Euler–Rayleigh sums for a confined well in four dimensions

(a) A particle in four dimensions is kept in r < 1, with ∂ψ/∂n = −ψ at r = 1. It has H = p² − λv, with ħ = 1 and v = 1. Enclose the coupling λ₁ above which it has a negative level. Also bound the next such coupling λ₂ with the same symmetry.
(b) Enclose the coupling λ₁ above which it has a negative level with angular momentum ℓ = 1. The rest is as in (a).
(c) Enclose the coupling λ₁ above which it has a negative level with angular momentum ℓ = 3. The rest is as in (a).

Bounds are rounded outwards (lower ones down, upper ones up). Gaps and percentages come from the rounded numbers as printed.

(a) The lowest state f is radial. Here ∇²f = f″ + 3f′/r, with weight r³. The wall sets f′(1) = −f(1). The regular solution of −∇²f = λvf is Σ(−λ)ᵏfₖ, with f₀ = 1, and each rⁿ in vfₖ puts rⁿ⁺²/((n + 2)(n + 4)) into fₖ₊₁. With cₖ = fₖ(1) + fₖ′(1), Σ(−λ)ᵏcₖ is entire of order ½ and equals Π(1 − λ/λⱼ). Newton's identities give sₖ = Σλⱼ⁻ᵏ, and sₖ^(−1/k) < λ₁ < sₖ₋₁/sₖ.

Order 1:
  f₁ = r²/8
  c₁ = 3/8
  s₁ = c₁ = 3/8
so λ₁ ≥ 2.666.

Order 2:
  f₂ = r⁴/192
  c₂ = 5/192
  s₂ = c₁s₁ − 2c₂ = 9/64 − 5/96 = 17/192
so λ₁ ≥ 3.36 and λ₁ ≤ 4.236.

Order 3:
  f₃ = r⁶/9216
  c₃ = 7/9216
  s₃ = c₁s₂ − c₂s₁ + 3c₃ = 17/512 − 5/512 + 7/3072 = 79/3072
so λ₁ ≥ 3.3879 and λ₁ ≤ 3.4431.

Order 4:
  f₄ = r⁸/737280
  c₄ = 1/81920
  s₄ = c₁s₃ − c₂s₂ + c₃s₁ − 4c₄ = 79/8192 − 85/36864 + 7/24576 − 1/20480 = 349/46080
so λ₁ ≥ 3.38978 and λ₁ ≤ 3.39542.

Order 5:
  f₅ = r¹⁰/88473600
  c₅ = 11/88473600
  s₅ = c₁s₄ − c₂s₃ + c₃s₂ − c₄s₁ + 5c₅ = 349/122880 − 395/589824 + 119/1769472 − 3/655360 + 11/17694720 = 19763/8847360
so λ₁ ≥ 3.389941 and λ₁ ≤ 3.390579.

So 3.389941 ≤ λ₁ ≤ 3.390579, a gap of 0.019% of λ₁ itself. Numerically (uncertified) λ₁ ≈ 3.3899577. On the same scale the lower bounds 2.666000, 3.360000, 3.387900, 3.389780 and 3.389941 miss it by 21%, 0.88%, 0.061%, 0.0052% and 0.00049%, and the upper bounds 4.236000, 3.443100, 3.395420 and 3.390579 by 25%, 1.6%, 0.16% and 0.018%.

Removing the first term from s₃, which works best, gives λ₂ ≥ (79/3072 − 1/3.390579³)^(−1/3) ≥ 25.4, against about 28.4 (uncertified).

(b) Writing ψ = rYf(r), with Y a spherical harmonic, makes f a radial function in 6 dimensions, with ∇²f = f″ + 5f′/r and weight r⁵. The wall sets f′(1) = −2f(1). The regular solution of −∇²f = λvf is Σ(−λ)ᵏfₖ, with f₀ = 1, and each rⁿ in vfₖ puts rⁿ⁺²/((n + 2)(n + 6)) into fₖ₊₁. With cₖ = fₖ(1) + fₖ′(1)/2, Σ(−λ)ᵏcₖ is entire of order ½ and equals Π(1 − λ/λⱼ).

Order 1:
  f₁ = r²/12
  c₁ = 1/6
  s₁ = c₁ = 1/6
so λ₁ ≥ 6.

Order 2:
  f₂ = r⁴/384
  c₂ = 1/128
  s₂ = c₁s₁ − 2c₂ = 1/36 − 1/64 = 7/576
so λ₁ ≥ 9.07 and λ₁ ≤ 13.72.

Order 3:
  f₃ = r⁶/23040
  c₃ = 1/5760
  s₃ = c₁s₂ − c₂s₁ + 3c₃ = 7/3456 − 1/768 + 1/1920 = 43/34560
so λ₁ ≥ 9.297 and λ₁ ≤ 9.768.

Order 4:
  f₄ = r⁸/2211840
  c₄ = 1/442368
  s₄ = c₁s₃ − c₂s₂ + c₃s₁ − 4c₄ = 43/207360 − 7/73728 + 1/34560 − 1/110592 = 439/3317760
so λ₁ ≥ 9.3238 and λ₁ ≤ 9.4032.

Order 5:
  f₅ = r¹⁰/309657600
  c₅ = 1/51609600
  s₅ = c₁s₄ − c₂s₃ + c₃s₂ − c₄s₁ + 5c₅ = 439/19906560 − 43/4423680 + 7/3317760 − 1/2654208 + 1/10321920 = 3947/278691840
so λ₁ ≥ 9.32763 and λ₁ ≤ 9.3428.

So 9.32763 ≤ λ₁ ≤ 9.34280, a gap of 0.16% of λ₁ itself. Numerically (uncertified) λ₁ ≈ 9.328363. On the same scale the lower bounds 6.00000, 9.07000, 9.29700, 9.32380 and 9.32763 miss it by 36%, 2.8%, 0.34%, 0.049% and 0.0079%, and the upper bounds 13.72000, 9.76800, 9.40320 and 9.34280 by 47%, 4.7%, 0.80% and 0.15%.

Removing the first term from s₃, which works best, gives λ₂ ≥ (43/34560 − 1/9.3428³)^(−1/3) ≥ 38.1, against about 45.0 (uncertified).

(c) Writing ψ = r³Yf(r), with Y a spherical harmonic, makes f a radial function in 10 dimensions, with ∇²f = f″ + 9f′/r and weight r⁹. The wall sets f′(1) = −4f(1). The regular solution of −∇²f = λvf is Σ(−λ)ᵏfₖ, with f₀ = 1, and each rⁿ in vfₖ puts rⁿ⁺²/((n + 2)(n + 10)) into fₖ₊₁. With cₖ = fₖ(1) + fₖ′(1)/4, Σ(−λ)ᵏcₖ is entire of order ½ and equals Π(1 − λ/λⱼ).

Order 1:
  f₁ = r²/20
  c₁ = 3/40
  s₁ = c₁ = 3/40
so λ₁ ≥ 13.3.

Order 2:
  f₂ = r⁴/960
  c₂ = 1/480
  s₂ = c₁s₁ − 2c₂ = 9/1600 − 1/240 = 7/4800
so λ₁ ≥ 26.1 and λ₁ ≤ 51.5.

Order 3:
  f₃ = r⁶/80640
  c₃ = 1/32256
  s₃ = c₁s₂ − c₂s₁ + 3c₃ = 7/64000 − 1/6400 + 1/10752 = 31/672000
so λ₁ ≥ 27.88 and λ₁ ≤ 31.62.

Order 4:
  f₄ = r⁸/10321920
  c₄ = 1/3440640
  s₄ = c₁s₃ − c₂s₂ + c₃s₁ − 4c₄ = 31/8960000 − 7/2304000 + 1/430080 − 1/860160 = 73/46080000
so λ₁ ≥ 28.186 and λ₁ ≤ 29.12.

So 28.186 ≤ λ₁ ≤ 29.120, a gap of 3.3% of λ₁ itself. Numerically (uncertified) λ₁ ≈ 28.2764. On the same scale the lower bounds 13.300, 26.100, 27.880 and 28.186 miss it by 53%, 7.7%, 1.4% and 0.32%, and the upper bounds 51.500, 31.620 and 29.120 by 82%, 12% and 3.0%.

Removing the first term from s₂, which works best, gives λ₂ ≥ (7/4800 − 1/29.12²)^(−1/2) ≥ 59.8, against about 86.2 (uncertified).